Replacing an exponential by a rational function for an exponential well in two dimensions

(a) A particle in two dimensions has H = −∇² + V with V = −2/r − 20e^(−r) (ħ²/2m = 1). E₀ is its lowest energy. Enclose E₀ using only rational arithmetic for the lower bound.
(b) As in (a), with V = −2/r − 40e^(−r).
(c) As in (a), with V = −2/r − 150e^(−r).

Bounds are rounded outwards (lower ones down, upper ones up). Gaps and percentages come from the rounded numbers as printed.

(a) The ground state has no node, so work among radial states. Here ∇²ψ = ψ″ + ψ′/r, with weight r.

For real W(r), integrating ‖ψ′ + Wψ‖² by parts gives H = A†A + U, with A = d/dr + W and U = V + div W − W², where div W = W′ + W/r (it is enough to treat ψ that vanish near r = 0). As A†A ≥ 0, E₀ ≥ inf U, and a number lies under U if the difference can be written with no negative term. Cutting the series of e^r makes the well deeper, so V may be replaced by a rational function under it.

With V ≥ −2/r − 20/(1 + r) and W = 17(2r + 1)/(8(r + 1)),
  div W − W² = −17(68r³ + 52r² − 15r − 8)/(64r(r + 1)²)
  r(r + 1)²(U + 19) = 15r³/16 + 35r²/16 − 65r/64 + 1/8 = (4225/2048)(r − 16/65)² + 15r³/16 + 255r²/2048 ≥ 0
so E₀ ≥ −19.

With V ≥ −2/r − 20/(1 + r + r²/2) and W = (11r + 4)/(r² + 2r + 2),
  div W − W² = −(121r³ + 70r² − 28r − 8)/(r(r² + 2r + 2)²)
  (r² + 2r + 2)²(U + 37/2) = 37r⁴/2 + 72r³ − 21r² − 18r + 6 = (r − 1/3)²(37r²/2 + 253r/3 + 103/6) + 16(r − 1/2)² + 2r/27 + 5/54 ≥ 0
so E₀ ≥ −37/2 = −18.5.

Upper bound. With the true V, ψ = e^(−ar) has ⟨H⟩ = a² − 4a − 20(2a/(2a + 1))², least near a = 2.79. For a = 8/3, E₀ ≤ 64/9 − 32/3 − 20(16/19)² = −57632/3249 < −17.73.

So −18.50 ≤ E₀ ≤ −17.73, a gap of 10% of the kinetic energy (7.63). Numerically (uncertified) E₀ ≈ −17.914. On the same scale the lower bounds −19.00 and −18.50 miss it by 14% and 7.7%, and the upper by 2.4%.

(b) With V ≥ −2/r − 40/(1 + r) and W = (23r + 9)/(4(r + 1)),
  div W − W² = −(529r³ + 322r² − 103r − 36)/(16r(r + 1)²)
  r(r + 1)²(U + 209/6) = 85r³/48 + 181r²/24 − 131r/48 + 1/4 = (r − 1/5)²(85r/48 + 41/8) + (25/8)(r − 3/25)² ≥ 0
so E₀ ≥ −209/6 > −34.84.

With V ≥ −2/r − 40/(1 + r + r²/2) and W = (15r + 4)/(r² + 2r + 2),
  div W − W² = −(225r³ + 94r² − 44r − 8)/(r(r² + 2r + 2)²)
  (r² + 2r + 2)²(U + 167/5) = 167r⁴/5 + 658r³/5 − 229r²/5 − 14r/5 + 8/5 = (r − 1/4)²(167r²/5 + 1483r/10 + 128/5) + 53r²/80 + 117r/160 ≥ 0
so E₀ ≥ −167/5 = −33.4.

Upper bound. With the true V, ψ = e^(−ar) has ⟨H⟩ = a² − 4a − 40(2a/(2a + 1))², least near a = 3.24. For a = 10/3, E₀ ≤ 100/9 − 40/3 − 40(20/23)² < −32.46.

So −33.40 ≤ E₀ ≤ −32.46, a gap of 9.2% of the kinetic energy (10.2). Numerically (uncertified) E₀ ≈ −32.866. On the same scale the lower bounds −34.84 and −33.40 miss it by 19% and 5.2%, and the upper by 4.0%.

(c) With V ≥ −2/r − 150/(1 + r) and W = (11r + 3)/(r + 1),
  div W − W² = −(11r − 3)(11r² + 8r + 1)/(r(r + 1)²)
  r(r + 1)²(U + 1017/8) = 49r³/8 + 189r²/4 − 111r/8 + 1 = (r − 1/7)²(49r/8 + 49) ≥ 0
so E₀ ≥ −1017/8 > −127.13.

With V ≥ −2/r − 150/(1 + r + r²/2) and W = (134r + 17)/(4(r² + 2r + 2)),
  div W − W² = −(17956r³ + 3552r² − 1855r − 136)/(16r(r² + 2r + 2)²)
  r(r² + 2r + 2)²(U + 243/2) = 243r⁵/2 + 484r⁴ − 1833r³/4 + 134r² − 225r/16 + 1/2 = (r − 1/3)²[(281961/512)(r − 16/177)² + 243r³/2 + 7319r²/512] + 215r³/48 + 25r²/72 ≥ 0
so E₀ ≥ −243/2 = −121.5.

Upper bound. With the true V, ψ = e^(−ar) has ⟨H⟩ = a² − 4a − 150(2a/(2a + 1))², least near a = 4.60. For a = 5, E₀ ≤ 25 − 20 − 150(10/11)² = −14395/121 < −118.96.

So −121.50 ≤ E₀ ≤ −118.96, a gap of 13% of the kinetic energy (20.2). Numerically (uncertified) E₀ ≈ −120.937. On the same scale the lower bounds −127.13 and −121.50 miss it by 31% and 2.8%, and the upper by 9.8%.